Choosing moments to bound the energy of an acyclic C₁₂H₁₄ hydrocarbon in the Hubbard model

The molecule is C₁₂H₁₄, with the SMILES C=CC=CC=CC(=C)C(=C)C=C. Its 12 carbons, numbered in that order, have one π orbital each, and the 11 bonds are 1–2–…–8, 9–10, 11–12, 7–9 and 9–11. The Hamiltonian is H = −t Σ hᵢⱼ + U Σ nᵢ↑nᵢ↓, where hᵢⱼ = Σσ (c†ᵢσ cⱼσ + h.c.) hops along a bond. Here t = 1 and U = 6, so energies are in units of t.

E₀ is the lowest energy of this finite lattice model with 12 π electrons. Which of 10 families of constraints raise a lower bound on it most cheaply?

Bounds are rounded outwards (lower ones down, upper ones up), and in the table of candidates, shares between 1.5% and 2% are rounded down. Unless stated otherwise, gaps and percentages come from the printed numbers.

The Hückel levels are ±2.124, ±1.776, ±1.375, ±1, ±0.576 and ±0.335, so 12 free electrons close a shell below a gap of 0.670, at a total of −14.37. With the interaction, the best determinant found, which breaks spin symmetry with |n↑ − n↓| up to 0.95, gives E₀ ≤ −3.555, and a Lanczos vector of spin 0 over 853,776 determinants gives E₀ ≤ −4.749. Their difference, 1.194, serves as the correlation energy.

A ground state makes the matrix ⟨A†B⟩ positive semidefinite for A, B in any list of operators, and has ⟨A†(Σnᵢ − 12)⟩ = 0, so the least ⟨H⟩ under these conditions is a lower bound. The first list has 1, cᵢσ, nᵢ, nᵢ↑nᵢ↓, cᵢ↑cᵢ↓, the spins Sᵢ and their adjoints. Averaging over spin rotations and particle–hole conjugation leaves 312 unknown moments, and the bound is −14.372, which up to rounding is no better than dropping the interaction. No state has the optimal moments found. They make atom 9 empty, single and double with probabilities p₀ = 0.000, p₁ = 1.000 and p₂ = 0.000, for which Cauchy–Schwarz limits √(⟨h₇₉⟩² + ⟨h₉,₁₀⟩² + ⟨h₉,₁₁⟩²) to √(8p₁)(√p₀ + √p₂) = 0.00, yet they have √(0.737² + 1.659² + 0.828²) = 2.00.

At atom 7 the equations of motion are
  [c₇↑, H] = −c₆↑ − c₈↑ − c₉↑ + 6n₇↓c₇↑,
  [n₇↓c₇↑, H] = 6n₇↓c₇↑ − (n₇↓c₆↑ − S⁻₇c₆↓ + c†₆↓c₇↑c₇↓) − (n₇↓c₈↑ − S⁻₇c₈↓ + c†₈↓c₇↑c₇↓) − (n₇↓c₉↑ − S⁻₇c₉↓ + c†₉↓c₇↑c₇↓).
They suggest some of these 10 candidates, each taken together with adjoints, spin-rotated images and i ↔ j:
- Hubbard operators: nᵢ↓cᵢ↑ on the 12 atoms
- bond hops: c†ᵢσ cⱼσ′ on the 11 bonds
- spin-dressed electrons: Sᶻᵢcⱼ↑ + S⁻ᵢcⱼ↓ on the 11 bonds
- charge-dressed electrons: nᵢcⱼ↑ on the 11 bonds
- spin-3/2 operators: S⁺ᵢcⱼ↓ on the 11 bonds
- spin twists: Sᵢ×Sⱼ on the 11 bonds
- distant spin dressings: Sᶻᵢcₖ↑ + S⁻ᵢcₖ↓ on the 12 pairs i, k two bonds apart
- distant hops: c†ᵢσ cₖσ′ on the 12 pairs i, k two bonds apart
- two-site density matrices: ρ ⪰ 0 on the 11 bonds
- three-site density matrices: ρ ⪰ 0 on the 12 connected triples

Each round tries every candidate left. The table gives the share of the remaining gap that it closes, and in brackets the moments that it adds. Of those that close at least 2% and a third of the round's largest share, the best per added moment is kept. A row ends when its family is kept. We stop after six rounds. Figures for sets whose bounds aren't printed use unrounded values.

candidate | round 1 | round 2 | round 3 | round 4 | round 5 | round 6
Hubbard operators | 89% (96) | 78% (85)
bond hops | 89% (318) | 80% (318) | 16% (318) | 24% (306) | 13% (392) | 11% (344)
spin-dressed electrons | 0% (219) | 44% (208) | 58% (318)
charge-dressed electrons | 76% (219) | 54% (208) | 20% (318) | 4% (490) | 11% (490) | 13% (430)
spin-3/2 operators | 0% (133) | 18% (122) | 0% (122) | 45% (86) | 10% (86) | 0.1% (86)
spin twists | 0% (55) | 35% (55) | 1% (55) | 40% (55)
distant spin dressings | 0% (249) | 25% (249) | 27% (369) | 59% (585) | 36% (585) | 25% (561)
distant hops | 0% (501) | 18% (501) | 0% (477) | 37% (441) | 5% (441) | 1.6% (429)
two-site density matrices | 50% (11)
three-site density matrices | 90% (443) | 80% (432) | 40% (408) | 52% (348) | 21% (336)

round | added | moments | largest block | seconds for the kept set | E₀ ≥ | gap/correlation energy
1 | two-site density matrices | 323 | 13 | 0.3 | −9.564 | 403%
2 | Hubbard operators | 408 | 24 | 0.3 | −5.813 | 89%
3 | spin-dressed electrons | 726 | 46 | 0.8 | −5.200 | 38%
4 | spin twists | 781 | 46 | 0.7 | −5.020 | 23%
5 | three-site density matrices | 1117 | 46 | 2.4 | −4.962 | 18%
6 | distant spin dressings | 1678 | 70 | 4.6 | −4.909 | 13%

The spin-dressed electrons work together with the two-site density matrices: they raise the bound by under 0.001 in round 1, but by 2.123 in round 2. Once the Hubbard operators are in, the gain from bond hops falls from 3.845 to 0.174. Leaving one family out of the final set multiplies its gap by 1.00 (two-site density matrices), 3.6 (Hubbard operators), 2.7 (spin-dressed electrons), 1.08 (spin twists), 1.09 (three-site density matrices) and 1.33 (distant spin dressings).

Here are some uncertified moments of the optima found, beside the trial state's. Some spin correlations are left out.

moment | round 1 | round 2 | round 6 | trial state
⟨n₁↑n₁↓⟩ | 0.060 | 0.035 | 0.039 | 0.040
⟨n₂↑n₂↓⟩ | 0.060 | 0.064 | 0.061 | 0.059
⟨n₃↑n₃↓⟩ | 0.060 | 0.059 | 0.059 | 0.057
⟨n₄↑n₄↓⟩ | 0.060 | 0.060 | 0.061 | 0.058
⟨n₅↑n₅↓⟩ | 0.058 | 0.060 | 0.062 | 0.059
⟨h₁₂⟩ | 1.298 | 0.992 | 0.954 | 1.012
⟨h₂₃⟩ | 1.298 | 0.869 | 0.689 | 0.587
⟨h₃₄⟩ | 1.298 | 0.893 | 0.915 | 0.933
⟨h₄₅⟩ | 1.283 | 0.884 | 0.732 | 0.615
⟨h₅₆⟩ | 1.285 | 0.903 | 0.922 | 0.939
⟨S₁·S₂⟩ | – | – | −0.531 | −0.588
⟨S₂·S₃⟩ | – | – | −0.291 | −0.227
⟨S₃·S₄⟩ | – | – | −0.467 | −0.506
⟨S₄·S₅⟩ | – | – | −0.313 | −0.248

The mean occupations per one-electron orbital, each rounded on its own, are:

level | round 1 | round 2 | round 6 | trial state
−2.124 | 1.940 | 1.817 | 1.706 | 1.695
−1.776 | 1.979 | 1.764 | 1.675 | 1.659
−1.375 | 1.936 | 1.676 | 1.627 | 1.598
−1.000 | 1.898 | 1.555 | 1.554 | 1.515
−0.576 | 1.784 | 1.358 | 1.425 | 1.427
−0.335 | 1.872 | 1.218 | 1.302 | 1.324
0.335 | 0.128 | 0.782 | 0.698 | 0.676
0.576 | 0.216 | 0.642 | 0.575 | 0.573
1.000 | 0.102 | 0.445 | 0.446 | 0.485
1.375 | 0.064 | 0.324 | 0.373 | 0.402
1.776 | 0.021 | 0.236 | 0.325 | 0.341
2.124 | 0.060 | 0.183 | 0.294 | 0.305

With the multipliers checked in interval arithmetic, the families kept give −4.909 ≤ E₀ ≤ −4.749. For other values of U, here is the bracket with the first list and Hubbard operators, and the share of it that one more family closes.

U | 1 | 2 | 4 | 8 | 16
E₀ ≤ | −11.645 | −9.455 | −6.469 | −3.705 | −1.931
E₀ ≥ | −11.813 | −9.946 | −7.418 | −4.729 | −2.628
bond hops | 0% | 5% | 10% | 7% | 4%
spin-dressed electrons | 57% | 58% | 57% | 58% | 61%
charge-dressed electrons | 24% | 20% | 19% | 20% | 17%
spin-3/2 operators | 0% | 0% | 0% | 0% | 0%
spin twists | 0% | 0% | 0% | 0% | 0%
distant spin dressings | 42% | 39% | 32% | 22% | 11%
distant hops | 0% | 0% | 0% | 0% | 0%
two-site density matrices | 0% | 0% | 0% | 0% | 0%
three-site density matrices | 14% | 22% | 33% | 45% | 55%